Weighted Anderson clusters for the spin-(1, ½, 1) Heisenberg double comb

Each cell n ∈ ℤ has spins aₙ, bₙ and cₙ of lengths 1, ½ and 1 (ħ = 1), and

H = Σₙ [bₙ·bₙ₊₁ + 0.5 (aₙ·bₙ + bₙ·cₙ)].

Bound the ground-state energy per cell, e, by sharing each coupling among its copies in a finite cluster, equally and then optimally.

Gaps and percentage ranges come from the printed, rounded bounds, and the ranges are rounded outwards (lower ends down, upper ends up).

If the translates of K add up to H, then e is at least K's lowest level. All bounds are verified and rounded outwards. On the consecutive sites b₁, c₁, a₂, b₂ (written b₁…b₂), equal shares give

K = b₁·b₂ + (1/2) (a₂·b₂ + b₁·c₁).

For total spin 0, with b₁ + c₁ of length ½ or 3/2, the matrix is [[−13/12, √2/3], [√2/3, 1/12]]. The sectors of K begin at −1.25 for total spin 0 (2 multiplets), −1.175 for 1 (4), −0.843 for 2 (3) and 0.75 for 3 (1). So e ≥ −1.25.

On a₁…b₂, equal shares give

K = b₁·b₂ + (1/4) (a₁·b₁ + a₂·b₂) + (1/2) b₁·c₁.

The sectors of K begin at −0.996 for total spin 0 (4 multiplets), −1.1272 for 1 (9), −1.063 for 2 (8), −0.896 for 3 (4) and 0.75 for 4 (1). So e ≥ −1.128.

The lowest multiplet has ⟨a₁·b₁⟩ = −0.46 and ⟨a₂·b₂⟩ = −0.74. To first order, moving part of a positive coupling to a copy with a higher mean raises the level. Optimizing and rounding gives

K = b₁·b₂ + 0.5 a₁·b₁ + 0.5 b₁·c₁.

For total spin 3, with a₁ + b₁, a₁ + b₁ + c₁ and a₁ + b₁ + c₁ + a₂ of lengths (½, 3/2, 5/2), (3/2, 3/2, 5/2), (3/2, 5/2, 5/2) or (3/2, 5/2, 7/2), the matrix is [[−2/3, 7√5/30, √105/105, 2√21/21], [7√5/30, 4/15, −√21/105, −2√105/105], [√105/105, −√21/105, 101/140, −2√5/35], [2√21/21, −2√105/105, −2√5/35, 5/28]]. The sectors of K begin at −0.890 for total spin 0, −(3 + √33)/8 ≈ −1.0931 for 1, −(3 + √33)/8 ≈ −1.0931 for 2, −(3 + √33)/8 ≈ −1.0931 for 3 and 0.75 for 4. So e ≥ −1.094. These shares leave a₂ out altogether.

Matrix-product states of bond dimension χ give e ≤ −0.952 (χ = 2), −0.958 (χ = 4), −0.963 (χ = 8) and −0.965 (χ = 16 to 48). For 9 of the 16 clusters tried, picked by their results, the table has the lower bound with equal shares, that level's total spin, and the bound with optimized shares. A gap is the distance to −0.965 as a fraction of |e| ≈ 0.965.

cluster | spins | states | equal shares | total spin | gap | optimized | gap | time
b₁…b₂ | 4 | 36 | −1.25 | 0 | 30% | −1.25 | 30% | 0.01 s
a₁…b₂ | 5 | 108 | −1.128 | 1 | 17% | −1.094 | 13% | 0.02 s
a₁…c₂ | 6 | 324 | −1.094 | 0 | 13% | −1.094 | 13% | 0.01 s
b₁…b₃ | 7 | 648 | −1.089 | ½ | 13% | −1 | 3.6% | 0.07 s
a₁…b₃ | 8 | 1944 | −1.044 | ½ | 8.2% | −1.000 | 3.6% | 0.2 s
b₁…c₃ | 8 | 1944 | −1.044 | ½ | 8.2% | −1.000 | 3.6% | 0.1 s
c₁…a₄ | 8 | 2916 | −1.094 | degenerate | 13% | −1.094 | 13% | 0.02 s
a₁…c₃ | 9 | 5832 | −1.015 | 3/2 | 5.2% | −0.995 | 3.1% | 0.2 s
b₁…b₄ | 10 | 11664 | −1.049 | 0 | 8.7% | −0.994 | 3.0% | 0.8 s

So −0.994 ≤ e ≤ −0.965. The lower bound comes from the row b₁…b₄, whose shares are listed below. Optimized, b₁…b₃ already beats the −1.015 of nine spins with equal shares. The cluster c₁…a₄, which cuts b₁·b₂, b₁·c₁ on the left and b₃·b₄, a₄·b₄ on the right, leaves an optimized gap of 0.129, which is 3.7 times the 0.035 of b₁…c₃, which cuts b₀·b₁, a₁·b₁ on the left and b₃·b₄ on the right. On b₁…c₃ optimizing gains 0.044. With the rest kept equal, reweighting bₙ·bₙ₊₁ alone recovers 3% of the unrounded gain; aₙ·bₙ and bₙ·cₙ alone, over 99.9% (separate gains need not add up).

On b₁…b₄, the rounded shares below, listed from left to right, prove e ≥ −0.994. At the optimum, some state of the lowest level gives all copies of a term one mean. The means are uncertified.

term | copies' means at equal shares | new shares | common mean at the optimum | trial state
bₙ·bₙ₊₁ | −0.33, −0.29, −0.33 | 0.25, 0.5, 0.25 | −0.328 | −0.300
aₙ·bₙ | −0.66, −0.66, −0.88 | 0.24, 0.24, 0.02 | −0.665 | −0.666
bₙ·cₙ | −0.88, −0.66, −0.66 | 0.02, 0.24, 0.24 | −0.665 | −0.666

The classical energy is −0.75, so fluctuations deepen it by 28.6 to 32.6%. Linear spin-wave theory gives −0.9583, above [−0.994, −0.965].

With coupling J on aₙ·bₙ and bₙ·cₙ, the cluster a₁…b₂ has these rounded best shares. The upper bounds use χ ≤ 16.

J | equal-share bound | shares of aₙ·bₙ | e ≥ | e ≤
0.25 | −0.855 | 0.25, 0 | −0.847 | −0.654
0.75 | −1.479 | 0.75, 0 | −1.408 | −1.309
1 | −1.861 | 1, 0 | −1.75 | −1.667
1.5 | −2.662 | 1.5, 0 | −2.467 | −2.399